The order of the low levels of BHe₂⁷⁺ (line with spacings R and 2R, R = 0.8 bohr)

Two electrons move in the continuum around fixed nuclei: B, He(1) and He(2) lie on a line in that order, with spacings R and 2R, where R = 0.8. In atomic units Ĥ = h₁ + h₂ + 1/r₁₂, with h = −∇²/2 − 5/r_B − 2/r_He(1) − 2/r_He(2). Energies omit the nuclear repulsion, 10/0.8 + 4/1.6 + 10/2.4 ≈ 19.167. The point group is C∞v, of whose rotations about the z axis only multiples of 45° are used to sort the states. Levels are numbered 1¹Σ⁺, 2¹Σ⁺, … in each sector. How much of their order can be proved?

Bounds are rounded outwards (lower ones down, upper ones up). Gaps come from the printed numbers.

The states of h below −2.53 are counted by the eigenvalues above 1 of its Birman–Schwinger kernel. Expanding that in 1518 Sturmians, with a bound on the rest, shows that eigenvalue number 19 is at most 0.963, so there are only 18: 8×σ + 4×π + δ. Gaussian orbitals |i⟩ approximate those, and 5×σ + 2×π more allow for correlation. Bounds on their residuals prove h ≥ Σ eᵢ|i⟩⟨i| − 2.53(1 − P), where P projects on all 27. These are the main ones used below, with their radius about the centre of charge, their mean inverse distance from each kind of centre (which shows where they sit) and their e:

orbital | √⟨r²⟩ | ⟨1/r_B⟩ | ⟨1/r_He(1)⟩ | ⟨1/r_He(2)⟩ | e
1σ | 0.767 | 4.96 | 1.31 | 0.42 | −15.890
2σ | 0.648 | 1.49 | 2.56 | 0.60 | −8.228
1π | 1.07 | 1.37 | 1.10 | 0.45 | −5.956
3σ | 1.58 | 0.67 | 0.82 | 1.63 | −5.463
4σ | 1.5 | 1.24 | 0.74 | 0.65 | −5.209
2π | 1.5 | 0.77 | 0.83 | 0.61 | −3.881
5σ | 1.5 | 0.91 | 1.05 | 0.56 | −3.836
6σ | 1.7 | 0.77 | 0.88 | 1.01 | −3.576

Without repulsion a configuration has its bare energy, the sum of its e. A state with an electron outside P is only known to lie above −15.890 − 2.53 = −18.420, a ceiling on every bound from these orbitals. Bazley's projection restores part of the repulsion: by Cauchy–Schwarz, 1/r₁₂ is at least the operator that is (Q r₁₂ Q)⁻¹ on a set Q of configurations and 0 elsewhere, so that replacement lowers every level. Here Q holds all 729 products, and the true Ĥ in the same space gives upper bounds (26 s). Each gap is relative to the level's distance below the one-electron ion at −15.888.

level | leading configuration (uncertified) | its bare energy | lower | upper | gap
1¹Σ⁺ | (1σ)² 98% | −15.890 − 15.890 = −31.780 | −29.118 | −28.828 | 2.2%
1³Σ⁺ | 1σ 2σ 99% | −15.890 − 8.228 = −24.118 | −22.963 | −22.943 | 0.28%
2¹Σ⁺ | 1σ 2σ 97% | −15.890 − 8.228 = −24.118 | −22.754 | −22.674 | 1.2%
2³Σ⁺ | 1σ 3σ 89% | −15.890 − 5.463 = −21.353 | −20.804 | −20.795 | 0.18%
3¹Σ⁺ | 1σ 3σ 87% | −15.890 − 5.463 = −21.353 | −20.780 | −20.763 | 0.35%
1³Π | 1σ 1π 98% | −15.890 − 5.956 = −21.846 | −20.706 | −20.672 | 0.71%
1¹Π | 1σ 1π 95% | −15.890 − 5.956 = −21.846 | −20.601 | −20.527 | 1.6%
3³Σ⁺ | 1σ 4σ 88% | −15.890 − 5.209 = −21.099 | −20.127 | −20.102 | 0.59%
4¹Σ⁺ | 1σ 4σ 85% | −15.890 − 5.209 = −21.099 | −20.005 | −19.931 | 1.8%
2³Π | 1σ 2π 95% | −15.890 − 3.881 = −19.771 | −19.091 | −19.059 | 1.0%
2¹Π | 1σ 2π 93% | −15.890 − 3.881 = −19.771 | −19.067 | −19.020 | 1.5%
4³Σ⁺ | 1σ 5σ 74% | −15.890 − 3.836 = −19.726 | −18.939 | −18.901 | 1.3%
5¹Σ⁺ | 1σ 5σ 75% | −15.890 − 3.836 = −19.726 | −18.922 | −18.872 | 1.7%
5³Σ⁺ | 1σ 6σ 75% | −15.890 − 3.576 = −19.466 | −18.818 | −18.763 | 1.9%

The same calculation puts every other level at −18.750 or above, so exactly 5·1 + 2·2 + 5·3 + 2·6 = 36 states lie lower, counting each level's spin and spatial degeneracy. The proved order is 1¹Σ⁺ < 1³Σ⁺ < 2¹Σ⁺ < 2³Σ⁺ < 3¹Σ⁺ < 1³Π < 1¹Π < 3³Σ⁺ < 4¹Σ⁺ < {2³Π, 2¹Π} < {4³Σ⁺, 5¹Σ⁺} < 5³Σ⁺, with overlapping enclosures in braces. Repulsion puts 3¹Σ⁺ below 1¹Π, although 1σ 3σ starts 0.493 above 1σ 1π.

Separate Temple–Lehmann bounds with correlated Gaussians narrow 1¹Σ⁺ to [−28.8433232, −28.8432679], 1³Σ⁺ to [−22.945321, −22.945042] and 1³Π to [−20.67854, −20.67749].

Where one configuration makes up at least half of both a triplet and a singlet of the same symmetry, the best of these enclosures test Hund's rule. The means are those of the pure configuration in each spin:

configuration | levels | ⟨r₁₂⟩ | ⟨1/r₁₂⟩ | singlet − triplet | lower level
1σ 2σ | 1³Σ⁺, 2¹Σ⁺ | 0.961, 0.892 | 1.21, 1.51 | [0.191042, 0.271321] | triplet
1σ 3σ | 2³Σ⁺, 3¹Σ⁺ | 1.98, 1.96 | 0.636, 0.694 | [0.015, 0.041] | triplet
1σ 1π | 1³Π, 1¹Π | 0.976, 0.913 | 1.23, 1.44 | [0.07649, 0.15154] | triplet
1σ 4σ | 3³Σ⁺, 4¹Σ⁺ | 1.31, 1.28 | 0.963, 1.17 | [0.097, 0.196] | triplet
1σ 2π | 2³Π, 2¹Π | 1.67, 1.66 | 0.738, 0.780 | [−0.008, 0.071] | undecided
1σ 5σ | 4³Σ⁺, 5¹Σ⁺ | 1.44, 1.43 | 0.873, 0.924 | [−0.021, 0.067] | undecided